Replacing an exponential by a rational function for a Gaussian well in three dimensions

(a) A particle in three dimensions has H = −∇² + V with V = r² − 150e^(−r²) (ħ²/2m = 1). E₀ is its lowest energy with angular momentum ℓ = 1. Enclose E₀ using only rational arithmetic for the lower bound.
(b) As in (a), with ℓ = 2.
(c) As in (a), with ℓ = 3.

Bounds are rounded outwards (lower ones down, upper ones up). Gaps and percentages come from the rounded numbers as printed.

(a) Writing ψ = rYf(r), with Y a spherical harmonic, makes f a radial function in 5 dimensions, with ∇²f = f″ + 4f′/r and weight r⁴.

For real W(r), integrating ‖f′ + Wf‖² by parts gives H = A†A + U, with A = d/dr + W and U = V + div W − W², where div W = W′ + 4W/r (it is enough to treat f that vanish near r = 0). As A†A ≥ 0, E₀ ≥ inf U, and a number lies under U if the difference can be written with no negative term. Cutting the series of e^(r²) makes the well deeper, so V may be replaced by a rational function under it.

With V ≥ r² − 150/(1 + r²) and W = 43r/(2(r² + 2)),
  div W − W² = −43(37r² − 20)/(4(r² + 2)²)
  (r² + 1)(r² + 2)²(U + 486/5) = r⁸ + 511r⁶/5 − 215r⁴/4 − 23r²/20 + 19/5 = (r² − 2/5)²(r⁴ + 103r² + 95/4) + 237r⁴/50 + 137r²/100 ≥ 0
so E₀ ≥ −486/5 = −97.2.

With V ≥ r² − 150/(1 + r² + r⁴/2) and W = 23r/(r² + 2),
  div W − W² = −230(2r² − 1)/(r² + 2)²
  (r² + 2)²(r⁴ + 2r² + 2)(U + 283/3) = r¹⁰ + 301r⁸/3 + 120r⁶ + 1040r⁴/3 − 428r²/3 + 44/3 = (r² − 1/5)²(r⁶ + 1511r⁴/15 + 100r² + 1100/3) + 4519r⁶/75 + 5989r⁴/375 ≥ 0
so E₀ ≥ −283/3 > −94.334.

Upper bound. With the true V, f = e^(−ar²/2) has ⟨H⟩ = 5a/2 + 5/(2a) − 150(a/(a + 1))^(5/2), least near a = 10.5. For a = 21/2, E₀ ≤ 105/4 + 5/21 − 150(21/23)^(5/2) < −92.998.

So −94.334 ≤ E₀ ≤ −92.998, a gap of 5.1% of the kinetic energy (26.2). Numerically (uncertified) E₀ ≈ −93.0480. On the same scale the lower bounds −97.200 and −94.334 miss it by 16% and 4.9%, and the upper by 0.19%.

(b) Writing ψ = r²Yf(r), with Y a spherical harmonic, makes f a radial function in 7 dimensions, with ∇²f = f″ + 6f′/r and weight r⁶.

For real W(r), integrating ‖f′ + Wf‖² by parts gives H = A†A + U, with A = d/dr + W and U = V + div W − W², where div W = W′ + 6W/r (it is enough to treat f that vanish near r = 0).

With V ≥ r² − 150/(1 + r²) and W = 21r/(r² + 2),
  div W − W² = −42(8r² − 7)/(r² + 2)²
  (r² + 1)(r² + 2)²(U + 239/3) = r⁸ + 254r⁶/3 − 239r⁴/3 − 2r²/3 + 38/3 = (r² − 2/3)²(r⁴ + 84r² + 57/2) + 2r⁶ + 61r⁴/18 ≥ 0
so E₀ ≥ −239/3 > −79.67.

With V ≥ r² − 150/(1 + r² + r⁴/2) and W = 23r/(r² + 2),
  div W − W² = −46(9r² − 7)/(r² + 2)²
  (r² + 2)²(r⁴ + 2r² + 2)(U + 74) = r¹⁰ + 80r⁸ + 44r⁶ + 246r⁴ − 192r² + 36 = (r² − 1/3)²(r⁶ + 242r⁴/3 + 293r²/3 + 68831/228) + (529/2052)(r² − 71/23)² ≥ 0
so E₀ ≥ −74.

With V ≥ r² − 150/(1 + r² + r⁴/2 + r⁶/6) and W = 70r/(3(r² + 2)),
  div W − W² = −70(55r² − 42)/(9(r² + 2)²)
  (r² + 2)²(r⁶ + 3r⁴ + 6r² + 6)(U + 147/2) = r¹² + 161r¹⁰/2 + 1957r⁸/18 + 2107r⁶/3 + 1945r⁴/3 − 1964r²/3 + 124 = (r² − 1/3)²(r⁸ + 487r⁶/6 + 2929r⁴/18 + 43297r²/54 + 1116) + 7903r⁴/162 + 119r²/486 ≥ 0
so E₀ ≥ −147/2 = −73.5.

Upper bound. With the true V, f = e^(−ar²/2) has ⟨H⟩ = 7a/2 + 7/(2a) − 150(a/(a + 1))^(7/2), least near a = 9.92. For a = 10, E₀ ≤ 35 + 7/20 − 150(10/11)^(7/2) < −72.10.

So −73.50 ≤ E₀ ≤ −72.10, a gap of 4.0% of the kinetic energy (34.6). Numerically (uncertified) E₀ ≈ −72.201. On the same scale the lower bounds −79.67, −74.00 and −73.50 miss it by 22%, 5.2% and 3.8%, and the upper by 0.29%.

(c) Writing ψ = r³Yf(r), with Y a spherical harmonic, makes f a radial function in 9 dimensions, with ∇²f = f″ + 8f′/r and weight r⁸.

For real W(r), integrating ‖f′ + Wf‖² by parts gives H = A†A + U, with A = d/dr + W and U = V + div W − W², where div W = W′ + 8W/r (it is enough to treat f that vanish near r = 0).

With V ≥ r² − 150/(1 + r²) and W = 20r/(r² + 2),
  div W − W² = −20(13r² − 18)/(r² + 2)²
  (r² + 1)(r² + 2)²(U + 127/2) = r⁸ + 137r⁶/2 − 169r⁴/2 + 12r² + 14 = (r² − 3/4)²(r⁴ + 70r² + 319/16) + 81r²/32 + 713/256 ≥ 0
so E₀ ≥ −127/2 = −63.5.

With V ≥ r² − 150/(1 + r² + r⁴/2) and W = 23r/(r² + 2),
  div W − W² = −46(8r² − 9)/(r² + 2)²
  (r² + 2)²(r⁴ + 2r² + 2)(U + 276/5) = r¹⁰ + 306r⁸/5 − 114r⁶/5 + 834r⁴/5 − 1084r²/5 + 348/5 = r²(r² − 1/2)²(r⁴ + 311r²/5 + 783/20) + (952/5)(r² − 3/5)² + 757r²/400 + 132/125 ≥ 0
so E₀ ≥ −276/5 = −55.2.

With V ≥ r² − 150/(1 + r² + r⁴/2 + r⁶/6) and W = 47r/(2(r² + 2)),
  div W − W² = −141(11r² − 12)/(4(r² + 2)²)
  (r² + 2)²(r⁶ + 3r⁴ + 6r² + 6)(U + 54) = r¹² + 61r¹⁰ + 49r⁸/4 + 1959r⁶/4 + 717r⁴/2 − 1545r²/2 + 234 = r²(r² − 1/2)²(r⁶ + 62r⁴ + 74r² + 2193/4) + (3553/4)(r² − 1323/2584)² + 95373/82688 ≥ 0
so E₀ ≥ −54.

Upper bound. With the true V, f = e^(−ar²/2) has ⟨H⟩ = 9a/2 + 9/(2a) − 150(a/(a + 1))^(9/2), least near a = 9.30. For a = 9, E₀ ≤ 81/2 + 1/2 − 150(9/10)^(9/2) < −52.36.

So −54.00 ≤ E₀ ≤ −52.36, a gap of 3.9% of the kinetic energy (41.6). Numerically (uncertified) E₀ ≈ −52.563. On the same scale the lower bounds −63.50, −55.20 and −54.00 miss it by 26%, 6.3% and 3.5%, and the upper by 0.49%.